Which excitation classes a density-matrix bound needs: singlet ZnSe at 3.7 Å, (8e, 8o)

The bond is stretched from 2.17 to 3.7 Å. H is the Coulomb Hamiltonian of 8 electrons in the 8 natural orbitals of a ¹A₁ CASSCF/cc-pVDZ solution, with 28 inner orbitals (14 a₁, 2 a₂, 6 b₁, 6 b₂) kept full. This finite model is defined by its integrals in double precision, and its lower bounds say nothing about the continuum.

Orbitals (C2v labels; outer means beyond the valence shells):
1 (a₁): Se 4sσ
2 (a₁): Zn 4sσ
3 (b₁), 4 (b₂): Se 4pπ
5 (a₁): Se 4pσ
6 (a₁): Zn 4pσ
7 (b₁), 8 (b₂): outer Se dπ

The determinant Φ with occupations |22220000⟩ lies at −4177.5721 hartree. E is H's lowest singlet eigenvalue, in millihartree (mEh) from there, and −E will be called the correlation energy. If operators are sorted by whether each index is filled or empty in Φ, which classes tighten the lower bound?

Energy bounds are rounded outwards (lower ones down, upper ones up). The gaps and percentages that follow come from the printed numbers.

⟨H⟩ is linear in the one- and two-electron density matrices (the moments), so its minimum under conditions that every state obeys is a lower bound, here certified in interval arithmetic. The minimizing moments are called the optimum. With annihilators a, occupations n = a†a and their total N, ⟨B†B⟩ ≥ 0 for any linear combination B of monomials aa (D), a†a† (Q) or a†a (G). For aaa (T1) or a†aa (T2), the three-electron terms cancel in ⟨B†B + BB†⟩ ≥ 0. The moments are spin-invariant, and obey the sum rules ⟨X(N − 8)⟩ = ⟨XS_z⟩ = 0 for X = 1 or a†a.

Full CI (492 ¹A₁ functions) gives a state Ψ with the leading weights |22220000⟩ 0.746, |22022000⟩ 0.097, |22202000⟩ 0.097, |20220200⟩ 0.019, |12121010⟩ 0.0099, |12211001⟩ 0.0099 and occupations 1.975, 1.936, 1.784, 1.784, 0.433, 0.057, 0.016, 0.016. Another singlet lies only about 26 mEh higher, so an optimum may resemble a mixture of states more than Ψ. Ψ proves E ≤ −74.683 and is numerically exact, so a lower bound's gap to that is its own slack. DQG gives E ≥ −93.64 in 0.09 s, a gap of 18.957 mEh, or 25% of the correlation energy.

Write o for an annihilator on the filled orbitals 1, 2, 3 and 4, and v for one on the empty 5, 6, 7 and 8. The column Φ has ⟨B†B⟩, or ⟨B†B + BB†⟩, in Φ for a monomial B on distinct spin orbitals. Moments are uncertified. Barring one class of monomials from the B of DQG gives:
class | monomials | Φ | E ≥ without it | factor on the gap
oo (D) | C(8,2) = 28 | 1 | −99.1 | ×1.29
ov (D) | 8×8 = 64 | 0 | −101.3 | ×1.40
vv (D) | C(8,2) = 28 | 0 | −103.1 | ×1.50
o†o† (Q) | C(8,2) = 28 | 0 | −126.0 | ×2.71
o†v† (Q) | 8×8 = 64 | 0 | −98.5 | ×1.26
v†v† (Q) | C(8,2) = 28 | 1 | −115.0 | ×2.13
o†o (G) | 8×8 = 64 | 0 | −317 | ×12.8
o†v (G) | 8×8 = 64 | 0 | −247.8 | ×9.13
v†o (G) | 8×8 = 64 | 1 | −246.5 | ×9.06
v†v (G) | 8×8 = 64 | 0 | −306 | ×12.2

Without vv, the optimum violates D, for example on orbitals 5 [Se 4pσ] and 7, 8 [outer Se dπ]. Take B₁ = a₅↓a₅↑, B₂ = a₇↓a₇↑ and B₃ = a₈↓a₈↑.
rounded mean of | Ψ | optimum
B₁†B₁ = n₅↑n₅↓ | 0.203 | 0.273
B₂†B₂ = n₇↑n₇↓ | 0.002 | 0.010
B₃†B₃ = n₈↑n₈↓ | 0.002 | 0.010
B₁†B₂ = a†₅↑a†₅↓a₇↓a₇↑ | 0.006 | −0.062
B₁†B₃ = a†₅↑a†₅↓a₈↓a₈↑ | 0.006 | −0.062
B₂†B₃ = a†₇↑a†₇↓a₈↓a₈↑ | 0.000 | −0.001
For B = B₁ + 2B₂ + 2B₃, the last column gives ⟨B†B⟩ = 0.273 + 4×0.010 + 4×0.010 − 4×0.062 − 4×0.062 − 8×0.001 = −0.151, against 0.267 in Ψ.

Without o†o†, the optimum violates Q, for example on orbitals 3, 4 [Se 4pπ]. Take B₁ = a†₃↑a†₃↓ and B₂ = a†₄↑a†₄↓.
rounded mean of | Ψ | optimum
B₁†B₁ = (1−n₃↑)(1−n₃↓) = 1 − n₃↑ − n₃↓ + n₃↑n₃↓ | 0.102 | 0.002
B₂†B₂ = (1−n₄↑)(1−n₄↓) = 1 − n₄↑ − n₄↓ + n₄↑n₄↓ | 0.102 | 0.002
B₁†B₂ = a₃↓a₃↑a†₄↑a†₄↓ = a†₄↑a†₄↓a₃↓a₃↑ | 0.100 | −0.190
In the last column the cross term's size exceeds the Cauchy–Schwarz limit √(0.002×0.002) = 0.002. For B = B₁ + B₂, ⟨B†B⟩ = 0.002 + 0.002 − 2×0.190 = −0.376, against 0.404 in Ψ.

Without o†o, the optimum violates G, for example on orbitals 2 [Zn 4sσ] and 5 [Se 4pσ]. Take B₁ = n₅↑, B₂ = n₂↑ and B₃ = n₂↓.
rounded mean of | Ψ | optimum
B₁†B₁ = n₅↑ | 0.217 | 0.655
B₂†B₂ = n₂↑ | 0.968 | 0.513
B₃†B₃ = n₂↓ | 0.968 | 0.513
B₁†B₂ = n₂↑n₅↑ | 0.207 | 0.470
B₁†B₃ = n₂↓n₅↑ | 0.207 | 0.504
B₂†B₃ = n₂↑n₂↓ | 0.968 | 0.037
For B = B₁ − B₂ − B₃, the last column gives ⟨B†B⟩ = 0.655 + 0.513 + 0.513 − 2×0.470 − 2×0.504 + 2×0.037 = −0.193, against 3.261 in Ψ.

Now add one three-index class to DQG. An eigenvalue is the least value of a condition's mean square over B with coefficients of norm 1, here at the DQG optimum (– if above −10⁻⁵).
class | monomials | Φ | eigenvalue | E ≥ | gap closed
ooo (T1) | C(8,3) = 56 | 1 | – | −93.64 | 0%
oov (T1) | C(8,2)×8 = 224 | 0 | −0.010 | −88.92 | 25%
ovv (T1) | 8×C(8,2) = 224 | 0 | −0.0082 | −90.19 | 18%
vvv (T1) | C(8,3) = 56 | 1 | – | −93.64 | 0%
o†oo (T2) | 8×C(8,2) = 224 | 0 | −0.0078 | −93.05 | 3.1%
o†ov (T2) | 8×8×8 = 512 | 0 | −0.0062 | −91.81 | 9.7%
o†vv (T2) | 8×C(8,2) = 224 | 1 | – | −93.64 | 0%
v†oo (T2) | 8×C(8,2) = 224 | 1 | – | −93.64 | 0%
v†ov (T2) | 8×8×8 = 512 | 0 | −0.0077 | −86.01 | 40%
v†vv (T2) | 8×C(8,2) = 224 | 0 | −0.0086 | −90.69 | 16%

Within v†ov, the DQG optimum violates T2, for example on orbitals 2 [Zn 4sσ], 5 [Se 4pσ] and 6 [Zn 4pσ]. Take B₁ = a†₆↓a₆↑a₂↑ and B₂ = a†₅↓a₆↑a₂↑ (braces are anticommutators).
rounded mean of | Ψ | DQG
{B₁†, B₁} = n₂↑n₆↑(1−n₆↓) + (1−n₂↑)(1−n₆↑)n₆↓ = n₆↓ + n₂↑n₆↑ − n₂↑n₆↓ − n₆↑n₆↓ | 0.003 | 0.010
{B₂†, B₂} = n₂↑(1−n₅↓)n₆↑ + (1−n₂↑)n₅↓(1−n₆↑) | 0.001 | 0.008
{B₁†, B₂} = −[n₂↑n₆↑ − (1−n₂↑)(1−n₆↑)]a†₅↓a₆↓ = (1 − n₂↑ − n₆↑)a†₅↓a₆↓ | 0.002 | 0.014
For B = B₁ − B₂, the last column gives ⟨B†B + BB†⟩ = 0.010 + 0.008 − 2×0.014 = −0.010, against 0.000 in Ψ. Alone, this 2×2 block gives E ≥ −93.53, closing 0.6% of the gap.

Two classes in the same B also bring their cross terms. The best six of the 21 pairs within T1 or T2:
pair | their separate shares | E ≥ | gap closed
o†oo with v†ov | 3.1% and 40% | −83.68 | 53%
o†vv with v†ov | 0% and 40% | −83.73 | 52%
oov with ovv | 25% and 18% | −84.07 | 50%
o†ov with v†ov | 9.7% and 40% | −84.36 | 49%
o†ov with v†vv | 9.7% and 16% | −85.39 | 44%
v†ov with v†vv | 40% and 16% | −85.43 | 43%

Across o†oo and v†ov, the DQG optimum violates T2, for example on orbitals 1 [Se 4sσ], 3 [Se 4pπ] and 6 [Zn 4pσ]. Take B₁ = a†₆↓a₆↑a₃↑ and B₂ = a†₁↓a₃↑a₁↑.
rounded mean of | Ψ | DQG
{B₁†, B₁} = n₃↑n₆↑(1−n₆↓) + (1−n₃↑)(1−n₆↑)n₆↓ = n₆↓ + n₃↑n₆↑ − n₃↑n₆↓ − n₆↑n₆↓ | 0.0035 | 0.0072
{B₂†, B₂} = n₁↑(1−n₁↓)n₃↑ + (1−n₁↑)n₁↓(1−n₃↑) | 0.0067 | 0.0019
{B₁†, B₂} = −[n₃↑ + (1−n₃↑)]a†₁↓a†₆↑a₆↓a₁↑ = −a†₁↓a†₆↑a₆↓a₁↑ | 0.0001 | −0.0048
In the last column the cross term's size exceeds the Cauchy–Schwarz limit √(0.0072×0.0019) = 0.0037. For B = B₁ + 2B₂, ⟨B†B + BB†⟩ = 0.0072 + 4×0.0019 − 4×0.0048 = −0.0044, against 0.0307 in Ψ. Alone, this 2×2 block gains next to nothing.

Across o†vv and v†ov, the DQG optimum violates T2, for example on orbitals 1 [Se 4sσ], 3 [Se 4pπ], 5 [Se 4pσ] and 7 [outer Se dπ]. Take B₁ = a†₁↓a₇↑a₅↑ and B₂ = a†₇↓a₇↑a₃↑.
rounded mean of | Ψ | DQG
{B₁†, B₁} = (1−n₁↓)n₅↑n₇↑ + n₁↓(1−n₅↑)(1−n₇↑) = n₁↓ − n₁↓n₅↑ − n₁↓n₇↑ + n₅↑n₇↑ | 0.772 | 0.634
{B₂†, B₂} = n₃↑n₇↑(1−n₇↓) + (1−n₃↑)(1−n₇↑)n₇↓ | 0.002 | −0.001
{B₁†, B₂} = [n₇↑ + (1−n₇↑)]a†₅↑a†₇↓a₃↑a₁↓ = a†₅↑a†₇↓a₃↑a₁↓ | 0.030 | 0.050
The last column's −0.001 for B₂ is already impossible, and the cross term makes it worse. For B = B₁ − 8B₂, ⟨B†B + BB†⟩ = 0.634 − 64×0.001 − 16×0.050 = −0.230, against 0.420 in Ψ. Alone, this 2×2 block gives E ≥ −92.71, closing 4.9% of the gap.

From the best pair, classes are added according to the eigenvalue that they expose at the last optimum.
added | eigenvalue | spin-adapted operators | E ≥ | gap over −E | DQG gap closed | seconds
o†oo, v†ov | −0.0095 | 280 | −83.68 | 12% | 53% | 0.2
o†ov | −0.0080 | 472 | −82.44 | 10% | 59% | 0.5
oov | −0.0033 | 560 | −81.81 | 9.5% | 62% | 0.5
ovv | −0.0049 | 648 | −80.95 | 8.4% | 67% | 0.6
vvv | −0.0036 | 672 | −80.55 | 7.9% | 69% | 0.6
o†vv | −0.0023 | 760 | −77.46 | 3.7% | 85% | 0.8
v†vv | −0.00098 | 848 | −77.26 | 3.5% | 86% | 1.0
v†oo | −0.0012 | 936 | −75.098 | 0.56% | 98% | 1.3
ooo | not calculated | 960 | −75.095 | 0.55% | 98% | 1.4

With 29% of the operators, o†oo and v†ov bring 54% of what all of T1 and T2 bring.